A two-dimensional donor in a disc with a magnetic field: local-energy bounds

In effective atomic units, H = ½(−i∇ + A)² − 1/r acts in the 2D continuum region r < 1, with ψ = 0 at r = 1. The vector potential A_φ = 2r describes a uniform field B = 4. States go as e^(imφ). Bound E, the lowest level with m = −1, from both sides. Levels are counted within that sector.

Bounds, including intermediate ones, are rounded outwards (lower ones down, upper ones up). Gaps and shortfalls come from the printed numbers.

Here ½(m/r + A_φ)² = 0.5/r² − 2 + 2r². The terms −2 + 2r² are at least −2. Removing the wall at r = 1 lowers every level, to the Coulomb level n = 1 + 1/2 = 3/2, so E ≥ −1²/(2·1.5²) − 2 ≥ −2.223. A share 0.17 of the kinetic energy holds −1/r above its level n = 3/2, −(2/9)/0.17. The other 0.83 sees the empty cavity, whose lowest level exceeds 7.34, so E ≥ 0.83·7.34 − (2/9)/0.17 − 2 ≥ 2.785. The tangent 1/r ≤ (7/32)/r² + 8/7 turns the empty cavity's Bessel order 1 into 3/4. That function's first positive zero exceeds 3.491, so E ≥ 3.491²/2 − 8/7 − 2 ≥ 2.950.

Put r = x and write the radial function as r f(x). On 0 < x < 1,
  Hf = [−x f″ − 3f′ − (2 + 4x − 4x³)f]/(2x).
The boundary condition is f(1) = 0. If f > 0 inside, E lies between the extremes of the local energy e = Hf/f (Barta). For e to stay finite, f needs f′(0) = −(2/3)f(0) (the cusp) and f″(1) = −3f′(1).

Degree 3 allows:
  f = (1 − x)(3 + x − 2x²) = 3 − 2x − 3x² + 2x³,
  f′ = −2 − 6x + 6x²,
  f″ = −6 + 12x,
  2x·Hf = 16x − 16x² + 20x³ − 16x⁴ − 12x⁵ + 8x⁶,
  e = (8 + 10x² + 2x³ − 4x⁴)/(3 + x − 2x²).
Expand both polynomials in x^j(1 − x)^(4 − j):
j | numerator | denominator | ratio
0 | 8 | 3 | 2.67
1 | 32 | 13 | 2.46
2 | 58 | 19 | 3.05
3 | 54 | 11 | 4.91
4 | 16 | 2 | 8.00
The denominators are positive, so f has no other zero and e is a weighted mean of the ratios. Rows 1 and 4 prove 2.46 ≤ E ≤ 8.00.

Degree 8 does better:
  f = (1 − x)(213 + 71x − 206x² − 58x³ + 99x⁴ + 36x⁵ − 55x⁶ + 14x⁷) = 213 − 142x − 277x² + 148x³ + 157x⁴ − 63x⁵ − 91x⁶ + 69x⁷ − 14x⁸,
  f′ = −142 − 554x + 444x² + 628x³ − 315x⁴ − 546x⁵ + 483x⁶ − 112x⁷,
  f″ = −554 + 888x + 1884x² − 1260x³ − 2730x⁴ + 2898x⁵ − 784x⁶,
  2x·Hf = 1648x − 1098x² − 2104x³ + 731x⁴ + 2758x⁵ − 3321x⁶ + 1974x⁷ − 500x⁸ − 308x⁹ + 276x¹⁰ − 56x¹¹,
  e = (1648 + 550x − 1554x² − 823x³ + 1935x⁴ − 1386x⁵ + 588x⁶ + 88x⁷ − 220x⁸ + 56x⁹)/(426 + 142x − 412x² − 116x³ + 198x⁴ + 72x⁵ − 110x⁶ + 28x⁷).
Expand both polynomials in x^j(1 − x)^(9 − j):
j | numerator | denominator | ratio
0 | 1648 | 426 | 3.86854
1 | 15382 | 3976 | 3.86871
2 | 62174 | 16060 | 3.87136
3 | 142131 | 36760 | 3.86646
4 | 202811 | 52478 | 3.86469
5 | 187702 | 48518 | 3.86871
6 | 112776 | 29154 | 3.86829
7 | 42635 | 11030 | 3.86537
8 | 9267 | 2394 | 3.87093
9 | 882 | 228 | 3.86842
Rows 4 and 2, rounded outwards, prove 3.86468 ≤ E ≤ 3.87136. Subdivision sharpens that to 3.86723 ≤ E ≤ 3.86904, with e least near x = 0.51.

The next level in the sector is Δ ≈ 16.8 higher. Polynomials fitted to flatten e about a numerical solution's energy, checked exactly, give:
degree | lower | upper | gap/Δ | seconds
5 | 3.68 | 4.07 | 0.023 | 0.008
7 | 3.861 | 3.874 | 7.7e-4 | 0.02
9 | 3.86751 | 3.86778 | 1.6e-5 | 0.02
11 | 3.8676377 | 3.8676418 | 2.4e-7 | 0.02

At E ≈ 3.868 the eigenfunction's series begins 1 − 0.667x − 1.30x² + 0.695x³ + 0.745x⁴ − 0.352x⁵, and f/213 begins 1 − 0.667x − 1.30x² + 0.695x³ + 0.737x⁴ − 0.296x⁵. The printed f of degree 8 has ⟨r⟩ ≈ 0.5287, against 0.5287 for the eigenfunction (both uncertified). Its bounds are 1.1e-4 Δ apart, while its mean energy agrees with E to 1e-8 Δ. The comparison bounds fall short of the best upper bound by 0.36 Δ (free atom), 0.064 Δ (shared kinetic energy) and 0.055 Δ (inverse-square tangent).

Local-energy bounds on the lowest level at five values of m:
m | lower | upper
1 | 7.867 | 7.868
0 | −1.059 | −1.058
−1 | 3.867 | 3.868
−2 | 8.249 | 8.250
−3 | 13.695 | 13.696
So E lies above the lowest level of m = 0, and below every level of m = 1, −2 and −3.